Making a bootstrap see the offset charge of a loop of four Josephson junctions

Superconducting islands 1, 2 and 3 and the ground, 0, are joined by the junctions 1–2 (area 0.75, two pairs at a time), 1–3, 2–0 and 3–0. A junction of the default area, 1, has capacitance C and Josephson energy 0.5, in units of e²/2C. A further capacitance 0.5C joins each of 1–2 and 2–3. H = 4(n − g)ᵀc⁻¹(n − g) + V, where c is the capacitance matrix in units of C, nⱼ = −i ∂/∂φⱼ counts Cooper pairs, with no cut-off, the offset charges are g = (0.5, 0, 0.25), and
  V = −0.5 cos φ₂ − 0.5 cos φ₃ − 0.5 cos(φ₁ − φ₃) − 0.375 cos(2φ₁ − 2φ₂).
Bound the ground energy E₀.

Bounds, including those on the charging energy, ε and the shift, are rounded outwards (lower ones down, upper ones up). Gaps and percentages come from the printed numbers.

Here c = [2.25, −1.25, −1; −1.25, 2.75, −0.5; −1, −0.5, 2.5], so the charging energy at g = 0 is (53n₁² + 58n₁n₂ + 54n₁n₃ + 37n₂² + 38n₂n₃ + 37n₃²)/14. With the offsets it is (848n₁² + 928n₁n₂ + 864n₁n₃ + 592n₂² + 608n₂n₃ + 592n₃² − 1064n₁ − 616n₂ − 728n₃ + 357)/224. With uⱼ = exp(iφⱼ), n − g has the same commutators as n, so squares alone can't prove more than the ground energy at g = 0. But charges are integers, which makes each of these products P nonnegative:
  n₁(n₁ − 1), n₂(n₂ − 1), n₃(n₃ − 1), (n₁ + n₂)(n₁ + n₂ − 1), (n₁ + n₃)(n₁ + n₃ − 1), (n₂ + n₃)(n₂ + n₃ − 1), (n₁ − n₃)(n₁ − n₃ − 1), (n₁ − n₂)(n₁ − n₂ − 1), (n₂ − n₃)(n₂ − n₃ + 1), (n₁ + n₂ + n₃)(n₁ + n₂ + n₃ − 1)

Subtracting
  1.1n₁(n₁ − 1) + 0.6(n₁ + n₂)(n₁ + n₂ − 1) + 0.1(n₁ + n₃)(n₁ + n₃ − 1) + 0.4(n₁ + n₂ + n₃)(n₁ + n₂ + n₃ − 1)
leaves the charging energy (1776n₁² + 2400n₁n₂ + 3200n₁n₃ + 1840n₂² + 2144n₂n₃ + 2400n₃² − 2856n₁ − 1960n₂ − 3080n₃ + 1785)/1120, which is at least 0.5084 for all real n. Its offset can only raise the energy, so E₀ ≥ 0.5084 + min ε, where ε is the local energy of any exp F under (111n₁² + 150n₁n₂ + 200n₁n₃ + 115n₂² + 134n₂n₃ + 150n₃²)/70 + V. Take
  F = 0.25 cos φ₂ + 0.16 cos φ₃ + 0.39 cos(φ₁ − φ₃) + 0.08 cos(2φ₁ − 2φ₂)
  ∂₁F = −0.39 sin(φ₁ − φ₃) − 0.16 sin(2φ₁ − 2φ₂)
  ∂₂F = −0.25 sin φ₂ + 0.16 sin(2φ₁ − 2φ₂)
  ∂₃F = −0.16 sin φ₃ + 0.39 sin(φ₁ − φ₃)
  ε = (−222512 − 62400 cos φ₁ − 125000 cos φ₂ − 220000 cos φ₃ − 224200 cos(φ₁ − φ₃) + 71875 cos 2φ₂ + 53600 cos(φ₂ + φ₃) − 53600 cos(φ₂ − φ₃) + 38400 cos 2φ₃ − 32000 cos(2φ₁ − φ₂) + 15600 cos(φ₁ + φ₂ − φ₃) + 62400 cos(φ₁ − 2φ₃) − 15600 cos(φ₁ − φ₂ − φ₃) + 92781 cos(2φ₁ − 2φ₃) − 38600 cos(2φ₁ − 2φ₂) − 3744 cos(φ₁ − 2φ₂ + φ₃) + 16896 cos(2φ₁ − 2φ₂ + φ₃) − 16896 cos(2φ₁ − 2φ₂ − φ₃) + 32000 cos(2φ₁ − 3φ₂) + 3744 cos(3φ₁ − 2φ₂ − φ₃) + 19456 cos(4φ₁ − 4φ₂))/1400000
A sum of squares proves ε ≥ −0.58, so E₀ ≥ −0.0716. On the charge states (0, 0, 0), (0, 0, 1), (1, −1, 0), (1, 0, −1), (1, 0, 0), (1, 0, 1),
  H = [1.59375, −0.25, 0, −0.25, 0, 0; −0.25, 221/224, 0, 0, −0.25, 0; 0, 0, 421/224, 0, −0.25, 0; −0.25, 0, 0, 597/224, −0.25, 0; 0, −0.25, −0.25, −0.25, 141/224, −0.25; 0, 0, 0, 0, −0.25, 869/224],
and the vector (0.13, 0.49, 0.17, 0.13, 1, 0.07) gives E₀ ≤ 0.414.

Level L imposes ⟨O†O⟩ ≥ 0 on products of up to L of V's exponentials, or up to L − 1 and one charge, and ⟨O†PO⟩ ≥ 0 on products of up to L − 1. The duals are checked exactly. The gap is the distance to the best upper bound, relative to the shift E₀(g) − E₀(0) ≈ 0.512.

L | free moments | lower bound without P | with P | gap | seconds
1 | 41 | −0.34 | −0.01 | 0.73 | 0.04
2 | 468 | −0.1518 | 0.3484 | 0.027 | 13

A trial state with all |nⱼ| ≤ 9 gives E₀ ≤ 0.362. At g = 0, the last bound without P and a similar trial state put E₀(0) in [−0.1518, −0.1495], so the shift lies in [0.4979, 0.5138]. At level 2 the heaviest term with P is about 0.91 O†PO, with P = n₁(n₁ − 1) and O ≈ 1 + 0.1u₂ − 0.1u₃ + 0.1u₃⁻¹ − 0.1u₁u₃⁻¹, rounded to tenths and without any smaller terms.

kept at level 2 (selected cases) | lower bound | part of the full gain
no P | −0.1518 | 0%
only ⟨P⟩ ≥ 0 | 0.2337 | 77.1%
only single islands' P | 0.1911 | 68.6%
only P = n₁(n₁ − 1) | 0.1721 | 64.8%
only P = n₂(n₂ − 1) | −0.1518 | 0%
only P = n₃(n₃ − 1) | −0.0634 | 17.7%
only P = (n₁ + n₂)(n₁ + n₂ − 1) | 0.1067 | 51.7%
only P = (n₁ + n₃)(n₁ + n₃ − 1) | −0.0661 | 17.1%
only P = (n₂ + n₃)(n₂ + n₃ − 1) | −0.1002 | 10.3%
only P = (n₁ + n₂ + n₃)(n₁ + n₂ + n₃ − 1) | −0.0436 | 21.6%
everything | 0.3484 | 100%

The last optimum without P has ⟨n⟩ = g, and its least ⟨P⟩ is ⟨n₁(n₁ − 1)⟩ = −0.23, which no integer charge allows.

As the first offset varies, with the products P shifted to follow it:

g₁ | E₀, from level 2 and a trial state
0 | [−0.0075, −0.0031]
0.2 | [0.2651, 0.2748]
0.4 | [0.469, 0.497]
0.6 | [0.1763, 0.1836]
0.8 | [−0.0422, −0.0383]